Ising network of six spins with a mode that stretches three bonds

With Pauli matrices X, Y, Z, and no cut-off on the quanta, whose energy is the unit,
H = h + a†a + gV(a + a†), g = 0.4,
h = X₁ + X₂ + X₃ + X₄ + X₅ + X₆ + 0.5(Z₁Z₂ + Z₂Z₃ + Z₃Z₄ + Z₃Z₅ + Z₃Z₆ + Z₄Z₅ + Z₄Z₆ + Z₅Z₆),
V = Z₁Z₂ + Z₃Z₅ + Z₄Z₆.
Enclose the lowest energy E.

Bounds are rounded outwards (lower ones down, upper ones up). Gaps come from the printed numbers.

h has the lowest level −6.3746. With |A|² = A†A, dropping |a + gV|² leaves h − 0.16V² ≥ −6.963, where
V² = 3 + 2(Z₁Z₂Z₃Z₅ + Z₁Z₂Z₄Z₆ + Z₃Z₄Z₅Z₆).
The bound ignores the commutators
C = [h, V] = −2i(Y₁Z₂ + Z₁Y₂ + Y₃Z₅ + Z₃Y₅ + Y₄Z₆ + Z₄Y₆),
D = [V, C] = −4(X₁ + X₂ + X₃ + X₄ + X₅ + X₆),
C†C = 24 + 8(X₁X₂ + X₃X₅ + X₄X₆) + 8(Y₁Z₂Y₃Z₅ + Y₁Z₂Z₃Y₅ + Z₁Y₂Y₃Z₅ + Z₁Y₂Z₃Y₅ + Y₁Z₂Y₄Z₆ + Y₁Z₂Z₄Y₆ + Z₁Y₂Y₄Z₆ + Z₁Y₂Z₄Y₆ + Y₃Y₄Z₅Z₆ + Y₃Z₄Z₅Y₆ + Z₃Y₄Y₅Z₆ + Z₃Z₄Y₅Y₆).

Eigenstates have ⟨[H, Va]⟩ = ⟨(C − V)a − gV²⟩ = 0. Adding cg times this and its adjoint turns the square into |a + g(1 − c)V − gcC|², and leaves h − g²[(1 + c²)V² − c(1 − c)D + c²C†C]. Its lowest level, a lower bound on E for any c, is at least −6.812 at c = 0.05, −6.712 at 0.1, −6.667 at 0.15, −6.678 at 0.2 and −6.751 at 0.25 (near the best of eleven values tried, 40 ms in all). For c = 0.15 the operator is
h − 0.1636V² + 0.0204D − 0.0036C†C = −0.5772 + 0.9184(X₁ + X₂ + X₃ + X₄ + X₅ + X₆) − 0.0288(X₁X₂ + X₃X₅ + X₄X₆) + 0.5(Z₁Z₂ + Z₂Z₃ + Z₃Z₄ + Z₃Z₅ + Z₃Z₆ + Z₄Z₅ + Z₄Z₆ + Z₅Z₆) − 0.0288(Y₁Z₂Y₃Z₅ + Y₁Z₂Z₃Y₅ + Z₁Y₂Y₃Z₅ + Z₁Y₂Z₃Y₅ + Y₁Z₂Y₄Z₆ + Y₁Z₂Z₄Y₆ + Z₁Y₂Y₄Z₆ + Z₁Y₂Z₄Y₆ + Y₃Y₄Z₅Z₆ + Y₃Z₄Z₅Y₆ + Z₃Y₄Y₅Z₆ + Z₃Z₄Y₅Y₆) − 0.3272(Z₁Z₂Z₃Z₅ + Z₁Z₂Z₄Z₆ + Z₃Z₄Z₅Z₆).

The adiabatic bound works with the coordinate q = (a + a†)/2 instead. The zero-point energy of an oscillator of frequency κ gives a†a ≥ (1 − κ²)q² − (1 − κ)/2, and what is left can be minimized at each q. The lowest level of h + 0.8qV is concave in q, so it lies above its chords, and its slope is at most 2.4 in size. At q = −1.4, −1.2, …, 1.4 it is at least −6.916, −6.707, −6.538, −6.411, −6.331, −6.298, −6.313, −6.375, −6.481, −6.627, −6.81, −7.026, −7.272, −7.543, −7.837. With κ = 0.5 the worst piece is −6.162 − 1.08q + 0.75q² − 0.25, at q ≈ 0.720, so E ≥ −6.801. A finer and wider grid gives −6.798 at κ = 0.5, and a coherent state at q = 0.4 gives E ≤ −6.466.

Ritz gives −6.523 with 1 quantum, −6.560 with 2, −6.57270 with 4 and −6.5731417 with 8. From below, E ≥ x if every 64×64 pivot Fₙ = h + n − x − (n + 1)g²VFₙ₊₁⁻¹V is positive, where a completed square shows Fₙ ≥ n/2 for large n. With that and Ritz at 19 quanta, E is in [−6.5731419, −6.5731418] (0.2 s). Relative to the shift from h's level (≈ 0.199) the gaps are 196% (square), 47% (commutator) and 113% (adiabatic).

uncertified means | h | V² | D | C†C
lowest level at c = 0 | −6.32 | 4.04 | 22.19 | 38.13
at c = 0.15 | −6.31 | 4.04 | 21.98 | 39.75
Ritz state, with ⟨a†a⟩ ≈ 0.18 | −6.22 | 3.92 | 21.65 | 45.27

As g varies, with the lower bounds on the left:
g | square | commutator (c) | adiabatic (κ) | E | coherent state
0.1 | −6.409 | −6.390 (0.15) | −6.438 (0.93) | [−6.385, −6.384] | −6.377
0.2 | −6.512 | −6.438 (0.15) | −6.522 (0.82) | [−6.415, −6.414] | −6.387
0.3 | −6.692 | −6.525 (0.15) | −6.638 (0.7) | [−6.473, −6.472] | −6.409
0.4 | −6.963 | −6.667 (0.15) | −6.798 (0.5) | [−6.574, −6.573] | −6.466
0.6 | −7.873 | −7.296 (0.15) | −7.515 (0.15) | [−7.153, −7.152] | −7.048
0.8 | −9.511 | −8.969 (0.1) | −9.319 (0.05) | [−8.874, −8.873] | −8.830